Three bosons in a triple well, in one dimension

Three bosons (ħ = m = 1) move in the continuum on the whole line, in the potential v(x) = −4 exp(−(x + 2.5)²/0.5625) − 4 exp(−x²/0.5625) − 4 exp(−(x − 2.5)²/0.5625). They have the Rydberg-dressed repulsion w(r) = 1/[1 + r⁶]. E is the lowest level, and E′ the second level.

Bounds, including those on v and orbital energies, are rounded outwards (lower ones down, upper ones up). Gaps come from the printed numbers.

Cutting the line at ±7 with Neumann conditions can only lower E, and v ≥ −0.001 outside. With one, two or three particles out there, their repulsion dropped and the rest bounded as below, the energy is at least −4.993 − 0.001 = −4.994, −2.540 − 2 × 0.001 = −2.542 or −3 × 0.001 = −0.003. So a lower bound for |x| < 7 holds on the whole line, up to −4.994.

Inside the cuts, orbitals 1 to 4 have energies of at least −2.540, −2.458, −2.372, −0.470. Dropping w gives E ≥ −3 × 2.540 = −7.620.

A preliminary trial state gives E ≤ −7.34. Bazley's inequality w ≥ P[P(w + c)⁻¹P]⁻¹P − c holds for any projection P and shift c > 0. If P keeps the orbital products with energy under the cutoff −7.34 + 3c, all others stay at or above −7.34, and a finite matrix gives the bound. Projected singly, the pairs in the orbitals (1,1,1), even or odd under exchange, would trade means for harmonic means:
pair | number | ⟨w⟩ | 1/⟨1/(w + 0.7)⟩ − 0.7
(1,1) even | 3 | 0.344 | 0.199
First order is about −7.620 + 3 × 0.344 ≈ −6.588. The cutoff −5.24 keeps 16 states and gives −7.356. The best trial state's main configurations in the first eight orbitals have these uncertified weights.
orbitals | energy | in that matrix's lowest state | in the best trial state
(1,1,1) | −3 × 2.540 = −7.620 | 0.3143 | 0.3081
(1,2,2) | −2.540 − 2 × 2.458 = −7.456 | 0.2905 | 0.2902
(2,2,3) | −2 × 2.458 − 2.372 = −7.288 | 0.1660 | 0.1683
(3,3,3) | −3 × 2.372 = −7.116 | 0.0971 | 0.0998
(1,1,3) | −2 × 2.540 − 2.372 = −7.452 | 0.0967 | 0.0965
(1,3,3) | −2.540 − 2 × 2.372 = −7.284 | 0.0349 | 0.0352
(2,3,4) | −2.458 − 2.372 − 0.470 = −5.300 | 0.0002 | 0.0003
all others | – | 0.0003 | 0.0016

Rayleigh–Ritz with walls at ±7 gives upper bounds, and gaps are relative to w's effect, 0.272.
c | cutoff | Neumann states | lower | upper | gap | time
0.7 | −5.24 | 16 | −7.356 | −7.343 | 4.8% | 30 ms
1 | −4.34 | 40 | −7.3526 | −7.3456 | 2.6% | 40 ms
2 | −1.34 | 145 | −7.34840 | −7.34742 | 0.36% | 60 ms
3 | 1.66 | 367 | −7.34800 | −7.34748 | 0.19% | 0.10 s
5 | 7.66 | 1039 | −7.34774 | −7.34754 | 0.074% | 0.48 s
With fewer states, Neumann cuts at ±3 give −8.436 inside but only −8.559 outside, and walls there give −5.866. Neumann cuts at ±4 give −7.388 inside and −5.095 outside, and walls there give −7.308. Altogether −7.34774 ≤ E ≤ −7.34754.

The same method encloses the other states.
state | bound without w (inside the cuts) | main orbitals and weight | lower | upper | minus E
second level | −7.538 | (1,1,2), 80% | −6.63260 | −6.63169 | [0.71494, 0.71605]
third level | −7.456 | (1,1,1), 53% | −6.61076 | −6.60987 | [0.73678, 0.73787]

Other repulsions give:
w | E | E′ − E
0.1/[1 + r⁶] | [−7.53579, −7.53576] | [0.10541, 0.10548]
0.25/[1 + r⁶] | [−7.46395, −7.46387] | [0.17484, 0.17507]
0.5/[1 + r⁶] | [−7.40436, −7.40418] | [0.33958, 0.34026]
1.5/[1 + r⁶] | [−7.3129, −7.3118] | [1.0884, 1.0931]